Young-diagram inequalities for the SU(5) dimer–plaquette chain

For each n ∈ ℤ, the sites aₙ, bₙ, cₙ and dₙ have five states (colours), P swaps two sites, and

H = Σₙ [−4 [P(aₙ, bₙ) + P(aₙ, cₙ) + P(bₙ, dₙ) + P(cₙ, dₙ)] + 2 P(bₙ, cₙ) + 3 P(dₙ, aₙ₊₁)].

Bound the ground-state energy per cell, e, in exact rationals.

Bounds and percentage ranges are rounded outwards (lower ends down, upper ends up). The gap and percentages come from the printed bounds.

Averaged over n, let x = ⟨P(aₙ, bₙ) + P(aₙ, cₙ) + P(bₙ, dₙ) + P(cₙ, dₙ)⟩/4, y = ⟨P(bₙ, cₙ)⟩ and z = ⟨P(dₙ, aₙ₊₁)⟩, so that e = −16x + 2y + 3z. A block here is two groups of sites, with one coupling inside each and one between them. The sum P(A) of all swaps in a group equals Σ(column − row) over the boxes of its Young diagram, which has at most five rows and is written by row lengths. The swaps across are P(A; B) = P(A ∪ B) − P(A) − P(B), and α⊗β → γ gives the diagrams of A, B and A ∪ B. A block's lowest level, averaged over its images under the lattice's symmetries, is a linear inequality on the means, and a linear program combines these.

Single bonds give x ≤ 1, y ≥ −1 and z ≥ −1, so e ≥ −16 − 2 − 3 = −21.

Blocks of three sites:
- −2P(b₁, c₁; a₁) + P(b₁, c₁) is least for [11]⊗[1] → [21], at −2(0 + 1) + (−1) = −3, tied with [2]⊗[1] → [3], so −4x + y ≥ −3 (the last optimum had −5).
Then e = −8x + 2(−4x + y) + 3z ≥ −8 − 6 − 3 = −17. An optimal point is x = 1, y = 1, z = −1. Such blocks of four, five or six gain nothing in x, y and z alone.

All two-group blocks of up to six among seven consecutive sites (ordered a₁, b₁, c₁, d₁, a₂, …), with 11 unknowns, stay at −17.

From above, take products of antisymmetrized blocks. A swap is −1 inside one, and between blocks its mean is the chance of equal colours. Periods of 1, 2 and 3 cells were searched.
- Single sites, repeated every two cells: give colour 1 to a₁, b₁, c₁, d₁ and colour 2 to a₂, b₂, c₂, d₂. Then x = 1, y = 1 and z = 0, so e ≤ −14.
- Pairs: nothing lower was found.
- Up to five sites: nothing lower was found.

Numerically, weighted clusters of 7 sites certify e ≥ −15.191 (0.2 s for the best cluster tried), and a matrix-product state of bond dimension 32 certifies e ≤ −14.997 (18 s). The gap between the rational bounds −17 and −14 is 3.00, about 23% of the best upper bound's depth below the infinite-temperature energy of −2.2. By the numerical bounds, the rational lower bound's own error is 60 to 67% of that gap.

The matrix-product state has x = 0.9744, y = 0.9999 and z = −0.4690 (uncertified). Its excess over −17 is the sum of each inequality's slack times its multiplier:

inequality | slack | multiplier | product
x ≤ 1 | 0.0256 | 8 | 0.2048
−4x + y ≥ −3 | 0.1023 | 2 | 0.2046
z ≥ −1 | 0.5310 | 3 | 1.5930

These products, from the rounded means, add up to 2.0024.